Two-electron density-matrix bounds for cyclic CH₅NSi with C–N at 1.6 Å, (6e, 6o)

The model geometry is C1, with these bond lengths in Å: C–N 1.48; Si–C 1.85; Si–N 1.73; C–H1 1.09; C–H2 1.10; N–H3 1.01; Si–H4 1.48; Si–H5 1.49. Angles: H1–C–Si 123°, H2–C–Si 117°, H4–Si–C 125°, H5–Si–C 117°, H3–N–C 119°. Dihedrals: N–C–Si–H4 97°, H1–C–Si–N −103°, H2–C–Si–N 109°, H5–Si–C–N −108°, H3–N–C–Si 124°. From there C–N is set to 1.6 Å, with the other exactly given coordinates fixed. H is the Coulomb Hamiltonian of 6 electrons in the 6 natural orbitals of a singlet CASSCF/cc-pVDZ solution, with 13 inner orbitals kept full. This finite model is defined by its integrals in double precision, and its lower bounds say nothing about the continuum.

Orbitals (main atomic weights):
1: σ(N–H3); N 2p 55%, H3 1s 36%
2: σ(Si–N); N 2p 67%, Si 3p 20%
3: σ(C–N); N 2p 54%, C 2p 37%
4: σ*(C–N); C 2p 39%, N 2p 33%
5: σ*(Si–N); Si 3p 34%, N 2p 16%, Si 3s 9%, non-valence 25%
6: σ*(N–H3); H3 1s 51%, N 2p 32%

The determinant Φ with occupations |222000⟩ lies at −384.0998 hartree. E is H's lowest singlet eigenvalue, in millihartree (mEh) from there, and −E will be called the correlation energy. How closely does each positivity condition bound E, and what does it forbid?

Energy bounds are rounded outwards (lower ones down, upper ones up). The gaps and percentages that follow come from the printed numbers, and are rounded down where marked ≥.

⟨H⟩ is linear in the one- and two-electron density matrices (the moments), so its minimum under conditions that every state obeys is a lower bound, here certified in interval arithmetic. The minimizing moments are called the optimum. With annihilators a, occupations n = a†a and their total N, ⟨B†B⟩ ≥ 0 for any linear combination B of monomials aa (D), a†a† (Q) or a†a (G). For aaa (T1) or a†aa (T2), the three-electron terms cancel in ⟨B†B + BB†⟩ ≥ 0. The moments are spin-invariant, and obey the sum rules ⟨X(N − 6)⟩ = ⟨XS_z⟩ = 0 for X = 1 or a†a. So the 6 electrons form 6 singlet and 9 triplet pairs, as do the 6 holes. The 372 distinct moments fill blocks of these sizes.
operators | size
D, Q, spin 0 | 21
D, Q, spin 1 | 15
G, spin 0 | 36
G, spin 1 | 36
T1, spin 1/2 | 70
T1, spin 3/2 | 20
T2, spin 1/2 | 216
T2, spin 3/2 | 90

H couples Φ by V = 172 mEh to a function with occupations |220200⟩ that lies Δ = 1387 above it, so those two alone reach about Δ/2 − √(V² + Δ²/4) = −21. Full CI (175 singlet functions) gives a state Ψ with the leading weights |222000⟩ 0.961, |220200⟩ 0.011, |202020⟩ 0.0066, |022002⟩ 0.0054, |211110⟩ 0.0052, |112011⟩ 0.0041 and occupations 1.979, 1.975, 1.967, 0.034, 0.026, 0.020. Ψ proves E ≤ −80.699 and is numerically exact, so a lower bound's gap to that is its own slack. Among cheaper upper bounds, CISD (55 functions) gives −77.7, CISDT (120 functions) gives −77.9 and CISDTQ (165 functions) gives −80.656.

In the ladder, Pauli caps each spin orbital at one electron. An eigenvalue is the least value of a condition's mean square over B with coefficients of norm 1, and the last column has those below −10⁻⁵ of the next two conditions, at each optimum.
conditions | E ≥ | gap | gap over −E | seconds | eigenvalues
D | −1399 | 1318.301 | 1634% | 0.06 | Q −1.9, G −5.7
D+Pauli | −919 | 838.301 | 1039% | 0.08 | Q −1.0, G −2.5
DQ | −418 | 337.301 | 418% | 0.08 | G −0.86, T1 −0.18
DG | −86.79 | 6.091 | 7.5% | 0.1 | Q −0.022, T1 −0.016
DQG | −84.39 | 3.691 | 4.6% | 0.2 | T1 −0.0041, T2 −0.0053
DQG+T1 | −81.945 | 1.246 | 1.5% | 0.3 | T2 −0.00081
DQG+T2 | −80.931 | 0.232 | 0.29% | 2.1 | –
DQG+T1+T2 | −80.931 | 0.232 | 0.29% | 2.8 | –

D alone lets orbital 1 [σ(N–H3)] hold 2.67 electrons, and Pauli closes 36% of the D gap.

The D+Pauli optimum violates Q, for example on orbital 1 [σ(N–H3)]. For B = a†₁↑a†₁↓, B†B = (1−n₁↑)(1−n₁↓) = 1 − n₁↑ − n₁↓ + n₁↑n₁↓ has the mean 0.007 in Ψ, but −0.801 in that optimum. In all, Q closes 60% of the D+Pauli gap. Imposing this inequality alone gives E ≥ −847, or 14% of the gain from Q.

The DQ optimum violates G, for example on orbitals 1 [σ(N–H3)], 2 [σ(Si–N)], 3 [σ(C–N)], 4 [σ*(C–N)], 5 [σ*(Si–N)] and 6 [σ*(N–H3)]. Take B₁ = a†₆↓a₁↓, B₂ = a†₄↑a₃↑ and B₃ = a†₂↑a₅↑.
rounded mean of | Ψ | DQ
B₁†B₁ = n₁↓(1−n₆↓) = n₁↓ − n₁↓n₆↓ | 0.989 | 0.927
B₂†B₂ = n₃↑(1−n₄↑) = n₃↑ − n₃↑n₄↑ | 0.982 | 0.927
B₃†B₃ = (1−n₂↑)n₅↑ = n₅↑ − n₂↑n₅↑ | 0.012 | 0.073
B₁†B₂ = a†₁↓a₆↓a†₄↑a₃↑ = −a†₁↓a†₄↑a₆↓a₃↑ | 0.006 | 0.001
B₁†B₃ = a†₁↓a₆↓a†₂↑a₅↑ = −a†₁↓a†₂↑a₆↓a₅↑ | 0.038 | 0.259
B₂†B₃ = a†₃↑a₄↑a†₂↑a₅↑ = −a†₂↑a†₃↑a₅↑a₄↑ | 0.028 | 0.257
For B = B₁ + B₂ − 3B₃, the last column gives ⟨B†B⟩ = 0.927 + 0.927 + 9×0.073 + 2×0.001 − 6×0.259 − 6×0.257 = −0.583, against 1.695 in Ψ. In all, G closes 99% of the DQ gap. Imposing this 3×3 block alone gives E ≥ −387, or 9.3% of the gain from G.

The DG optimum violates Q, for example on orbitals 1 [σ(N–H3)], 3 [σ(C–N)] and 4 [σ*(C–N)]. Take B₁ = a†₄↑a†₄↓, B₂ = a†₃↑a†₃↓ and B₃ = a†₁↑a†₁↓.
rounded mean of | Ψ | DG
B₁†B₁ = (1−n₄↑)(1−n₄↓) = 1 − n₄↑ − n₄↓ + n₄↑n₄↓ | 0.979 | 0.979
B₂†B₂ = (1−n₃↑)(1−n₃↓) = 1 − n₃↑ − n₃↓ + n₃↑n₃↓ | 0.012 | 0.012
B₃†B₃ = (1−n₁↑)(1−n₁↓) = 1 − n₁↑ − n₁↓ + n₁↑n₁↓ | 0.007 | 0.007
B₁†B₂ = a₄↓a₄↑a†₃↑a†₃↓ = a†₃↑a†₃↓a₄↓a₄↑ | −0.106 | −0.115
B₁†B₃ = a₄↓a₄↑a†₁↑a†₁↓ = a†₁↑a†₁↓a₄↓a₄↑ | −0.011 | −0.031
B₂†B₃ = a₃↓a₃↑a†₁↑a†₁↓ = a†₁↑a†₁↓a₃↓a₃↑ | 0.001 | −0.005
For B = B₁ + 6B₂ + 4B₃, the last column gives ⟨B†B⟩ = 0.979 + 36×0.012 + 16×0.007 − 12×0.115 − 8×0.031 − 48×0.005 = −0.345, against 0.211 in Ψ. In all, Q closes 39% of the DG gap. Imposing this 3×3 block alone gives E ≥ −86.37, or 18% of the gain from Q. All of Q on these 3 orbitals gives E ≥ −86.37, or 18% of that gain.

The DQG optimum violates T1, for example on orbitals 1 [σ(N–H3)], 3 [σ(C–N)], 4 [σ*(C–N)] and 6 [σ*(N–H3)]. Take B₁ = a₆↑a₄↑a₃↓ and B₂ = a₆↓a₆↑a₁↑ (braces are anticommutators).
rounded mean of | Ψ | DQG
{B₁†, B₁} = n₃↓n₄↑n₆↑ + (1−n₃↓)(1−n₄↑)(1−n₆↑) = 1 − n₃↓ − n₄↑ − n₆↑ + n₃↓n₄↑ + n₃↓n₆↑ + n₄↑n₆↑ | 0.0037 | 0.0034
{B₂†, B₂} = n₁↑n₆↑n₆↓ + (1−n₁↑)(1−n₆↑)(1−n₆↓) | 0.0004 | −0.0001
{B₁†, B₂} = −[n₆↑ + (1−n₆↑)]a†₃↓a†₄↑a₆↓a₁↑ = −a†₃↓a†₄↑a₆↓a₁↑ | −0.0003 | −0.0019
The last column's −0.0001 for B₂ is already impossible, and the cross term makes it worse. For B = B₁ + 2B₂, ⟨B†B + BB†⟩ = 0.0034 − 4×0.0001 − 4×0.0019 = −0.0046, against 0.0041 in Ψ. In all, T1 closes 66% of the DQG gap. Imposing this 2×2 block alone gives E ≥ −84.32, or 2.9% of the gain from T1. All of T1 on these 4 orbitals gives E ≥ −83.77, or 25% of that gain.

The DQG optimum violates T2, for example on orbitals 1 [σ(N–H3)], 3 [σ(C–N)], 4 [σ*(C–N)] and 6 [σ*(N–H3)]. Take B₁ = a†₁↓a₄↓a₁↑ and B₂ = a†₃↑a₆↑a₁↑.
rounded mean of | Ψ | DQG
{B₁†, B₁} = n₁↑(1−n₁↓)n₄↓ + (1−n₁↑)n₁↓(1−n₄↓) = n₁↓ − n₁↑n₁↓ + n₁↑n₄↓ − n₁↓n₄↓ | 0.0034 | 0.0027
{B₂†, B₂} = n₁↑(1−n₃↑)n₆↑ + (1−n₁↑)n₃↑(1−n₆↑) | 0.0012 | 0.0004
{B₁†, B₂} = −[n₁↑ + (1−n₁↑)]a†₃↑a†₄↓a₆↑a₁↓ = −a†₃↑a†₄↓a₆↑a₁↓ | −0.0003 | −0.0019
In the last column the cross term's size exceeds the Cauchy–Schwarz limit √(0.0027×0.0004) = 0.0010. For B = B₁ + 2B₂, ⟨B†B + BB†⟩ = 0.0027 + 4×0.0004 − 4×0.0019 = −0.0033, against 0.0070 in Ψ. In all, T2 closes 94% of the DQG gap. Imposing this 2×2 block alone gives E ≥ −84.36, or 0.9% of the gain from T2. All of T2 on these 4 orbitals gives E ≥ −83.70, or 20% of that gain.

The DQG+T1 optimum violates T2, for example on orbitals 1 [σ(N–H3)], 2 [σ(Si–N)], 3 [σ(C–N)], 4 [σ*(C–N)], 5 [σ*(Si–N)] and 6 [σ*(N–H3)]. Take B₁ = a†₄↓a₅↑a₃↑, B₂ = a†₆↓a₅↑a₁↑, B₃ = a†₃↓a₃↑a₂↑ and B₄ = a†₁↓a₂↑a₁↑, with {B₁†, B₄} = {B₂†, B₃} = 0.
rounded mean of | Ψ | DQG+T1
{B₁†, B₁} = n₃↑(1−n₄↓)n₅↑ + (1−n₃↑)n₄↓(1−n₅↑) = n₄↓ − n₃↑n₄↓ + n₃↑n₅↑ − n₄↓n₅↑ | 0.020923 | 0.021549
{B₂†, B₂} = n₁↑n₅↑(1−n₆↓) + (1−n₁↑)(1−n₅↑)n₆↓ | 0.015804 | 0.016322
{B₃†, B₃} = n₂↑n₃↑(1−n₃↓) + (1−n₂↑)(1−n₃↑)n₃↓ | 0.003265 | 0.003219
{B₄†, B₄} = n₁↑(1−n₁↓)n₂↑ + (1−n₁↑)n₁↓(1−n₂↑) | 0.002856 | 0.002797
{B₁†, B₂} = −[n₅↑ + (1−n₅↑)]a†₃↑a†₆↓a₄↓a₁↑ = −a†₃↑a†₆↓a₄↓a₁↑ | 0.002354 | 0.002558
{B₁†, B₃} = −[n₃↑ + (1−n₃↑)]a†₃↓a†₅↑a₄↓a₂↑ = −a†₃↓a†₅↑a₄↓a₂↑ | −0.006760 | −0.007170
{B₂†, B₄} = [n₁↑ + (1−n₁↑)]a†₁↓a†₅↑a₆↓a₂↑ = a†₁↓a†₅↑a₆↓a₂↑ | 0.005586 | 0.005853
{B₃†, B₄} = −[n₂↑ + (1−n₂↑)]a†₁↓a†₃↑a₃↓a₁↑ = −a†₁↓a†₃↑a₃↓a₁↑ | 0.000797 | 0.001061
For B = 3B₁ + 4B₂ + 11B₃ − 12B₄, the last column gives ⟨B†B + BB†⟩ = 9×0.021549 + 16×0.016322 + 121×0.003219 + 144×0.002797 + 24×0.002558 − 66×0.007170 − 96×0.005853 − 264×0.001061 = −0.006460, against 0.111172 in Ψ. In all, T2 closes 81% of the DQG+T1 gap. Imposing this 4×4 block alone gains next to nothing.

The optima's moments, here and above, are uncertified. In this selection, n with no arrow counts both spins, and S is an orbital's spin.
rounded mean of | Ψ | DQG+T1+T2 | DQG+T1 | DQG | DQ
n₁ | 1.979 | 1.979 | 1.978 | 1.977 | 1.854
n₂ | 1.975 | 1.974 | 1.974 | 1.972 | 1.855
n₃ | 1.967 | 1.967 | 1.966 | 1.964 | 1.854
n₄ | 0.034 | 0.034 | 0.035 | 0.036 | 0.146
n₅ | 0.026 | 0.026 | 0.027 | 0.028 | 0.145
n₆ | 0.020 | 0.021 | 0.021 | 0.023 | 0.146
a†₄↑a†₄↓a₃↓a₃↑ | −0.106 | −0.106 | −0.108 | −0.114 | −0.245
a†₅↑a†₅↓a₂↓a₂↑ | −0.082 | −0.082 | −0.084 | −0.091 | −0.241
a†₆↑a†₆↓a₁↓a₁↑ | −0.075 | −0.075 | −0.076 | −0.082 | −0.241
S₂·S₅ | −0.006 | −0.006 | −0.006 | −0.006 | 0.000
S₃·S₄ | −0.005 | −0.005 | −0.006 | −0.005 | −0.001

So −80.931 ≤ E ≤ −80.699. CISD provably holds at least 77.7/84.39 ≥ 92.0% of the correlation energy by DQG, and 77.7/80.931 ≥ 96.0% by DQG+T1+T2.